⁶⁴Ni in the p3/2–f5/2–p1/2–g9/2 shell model with pairing and quadrupole forces

⁶⁴Ni is modelled as eight neutrons outside an inert ⁵⁶Ni core, in the finite basis of the orbits 1p3/2, 0f5/2, 1p1/2 and 0g9/2 at ε = 0, 0.8, 1.1 and 3.5 MeV. They interact only through pairing of time-reversed states, with G = 0.3 MeV (so that a J = 0 pair in one orbit gains (j + ½)G), and the force −0.05 MeV·(r₁r₂/b²)² P₂(cos θ₁₂) between distinct nucleons, for oscillator orbitals of length b. Bound the ground-state energy E, the lowest of 24,426 levels.

Bounds are rounded outwards (lower ones down, upper ones up). Gaps come from the printed numbers, and each set of other percentages is rounded to sum to 100%, counting any unlisted rest.

Some diagonal elements of the interaction V, in MeV:
p3/2–p3/2, J = 0, 2: −0.80, 0.12
p3/2–f5/2, J = 1…4: −0.15, −0.004, 0.15, −0.04
p3/2–p1/2, J = 1, 2: 0.20, 0.04
f5/2–f5/2, J = 0, 2, 4: −1.13, −0.02, 0.12
f5/2–p1/2, J = 2, 3: −0.03, 0.14
p1/2–p1/2, J = 0: −0.30
Between J = 0 pairs in p3/2, f5/2, p1/2, g9/2, V ≈ [−0.80, −0.78, −0.71, −0.95; −0.78, −1.13, −0.76, −1.16; −0.71, −0.76, −0.30, −0.67; −0.95, −1.16, −0.67, −1.87].

Average over all determinants of (p3/2)⁴ (f5/2)⁴. Pair counts times means of the unrounded V are 6·(−0.0325) for p3/2–p3/2, 16·0.0100 for p3/2–f5/2 and 6·(−0.0137) for f5/2–f5/2. With Σε = 3.2, this centroid gives E ≤ 3.09.

H is the sum over 28 pairs of V + (ε₁ + ε₂)/7, whose lowest eigenvalues are at least −3.265 (J = 0⁺), −0.196 (J = 2⁺), −0.087 (J = 0⁺) and −0.036 (J = 1⁺). So E ≥ 28·(−3.265) ≥ −91.42. By Yang's bound one pair state holds at most 8·16/(2·22) = 32/11 pairs, so filling the multiplets gives E ≥ (32/11)·(−3.265) + (160/11)·(−0.196) + (32/11)·(−0.087) + (84/11)·(−0.036) ≥ −12.88.

Minimizing ⟨H⟩ over two-body density matrices that obey necessary conditions gives a lower bound. Coupled to good angular momentum, the matrix has 65 entries. D, Q and G require ⟨O†O⟩ ≥ 0 for O = aa, a†a† and a†a, and T1 and T2 require ⟨O†O + OO†⟩ ≥ 0 for a†a†a† and a†a†a, in blocks labelled by the rank and parity of O. Where a row's optimum clearly violates a block not yet imposed, one is named.
conditions | blocks, largest size | E ≥ | gap | violated eigenvalue | time
D | 13, 6 | −91.402 | 2532% | G(1⁺): −3.0 | 20 ms
DQ | 26, 6 | −91.402 | 2532% | G(1⁺): −3.0 | 40 ms
DG | 29, 9 | −1.273 | 22% | Q(2⁺): −0.23 | 60 ms
DQG | 42, 9 | −0.971 | 13% | T2(5/2⁻): −0.18 | 70 ms
+T1 | 63, 16 | −0.908 | 11% | T2(5/2⁻): −0.062 | 0.1 s
+T2 | 88, 50 | −0.583 | 2.3% | – | 0.8 s
From above, Hartree–Fock (80 ms) gives 2.672, seniority 0 (20 states, 8 ms) gives −0.439 and diagonalization in the better parity sector (12,240 states, 0.3 s) gives −0.500. So −0.583 ≤ E ≤ −0.500 MeV, with the lower bound from the +T2 row, whose own certificate isn't printed. Gaps to that upper bound are shares of 3.590 MeV, the trial state's gain below the centroid.

In the trial state, the DQG certificate's squares make up its gap of 0.471 MeV (D 39%, Q 33%, G 28%). Of its 16 G blocks, these matter most. Listed, from unrounded values, are the lowest eigenvalue at the DQ optimum, the MeV lost if the block is dropped, its squares' value in the trial state, and the main transitions in its leading square.
block | eigenvalue | loss | value | transitions
(1⁺) | −2.98 | 1.6 | 0.01 | 85% g9/2→g9/2, 8% f5/2→f5/2, 5% p3/2→p3/2
(3⁺) | −2.96 | 0.53 | 0.02 | 99% g9/2→g9/2
(3⁻) | −2.11 | 0.042 | 0.02 | 75% g9/2→p3/2, 21% g9/2→f5/2
(2⁺) | −2.97 | 0.035 | 0.05 | 59% f5/2→p3/2, 18% p3/2→f5/2, 17% p1/2→p3/2
(4⁻) | −2.12 | 0.022 | 0.01 | 54% g9/2→p3/2, 35% g9/2→p1/2, 5% p1/2→g9/2
(2⁻) | −1.94 | 0.014 | 0.01 | 93% g9/2→f5/2, 7% f5/2→g9/2

The orbits' occupations (uncertified), and the number of pairs in the fullest J = 0 state, with I the total spin:
optimum | p3/2 | f5/2 | p1/2 | g9/2 | pairs | ⟨I²⟩
DQ | 1.97 | 2.48 | 0.99 | 2.55 | 28.00 | −558.1
DQG | 2.99 | 3.34 | 0.76 | 0.90 | 2.27 | 0.0
+T1 | 3.04 | 3.39 | 0.73 | 0.85 | 2.25 | 0.0
+T2 | 3.16 | 3.45 | 0.70 | 0.69 | 2.15 | 0.1
Hartree–Fock | 3.99 | 3.96 | 0.05 | 0 | 0.99 | 5.3
seniority 0 | 3.20 | 3.52 | 0.69 | 0.59 | 2.14 | 0
diagonalization | 3.17 | 3.49 | 0.70 | 0.63 | 2.14 | 0

Neighbouring nuclei, with the same H, have these two lower bounds and upper bound:
nucleus | DQG | +T2 | E ≤
⁶²Ni | −2.52 | −2.11 | −2.05
⁶³Ni | −1.91 | −1.49 | 0.05
⁶⁴Ni | −0.98 | −0.59 | −0.50
⁶⁵Ni | 0.22 | 0.61 | 2.25
⁶⁶Ni | 1.69 | 2.11 | 2.22
Removing a neutron from ⁶⁴Ni changes E by −0.99 to 0.64 MeV. E(⁶³Ni) + E(⁶⁵Ni) − 2E(⁶⁴Ni) is between 0.12 and 3.48, so ⁶⁴Ni lies below its neighbours' mean.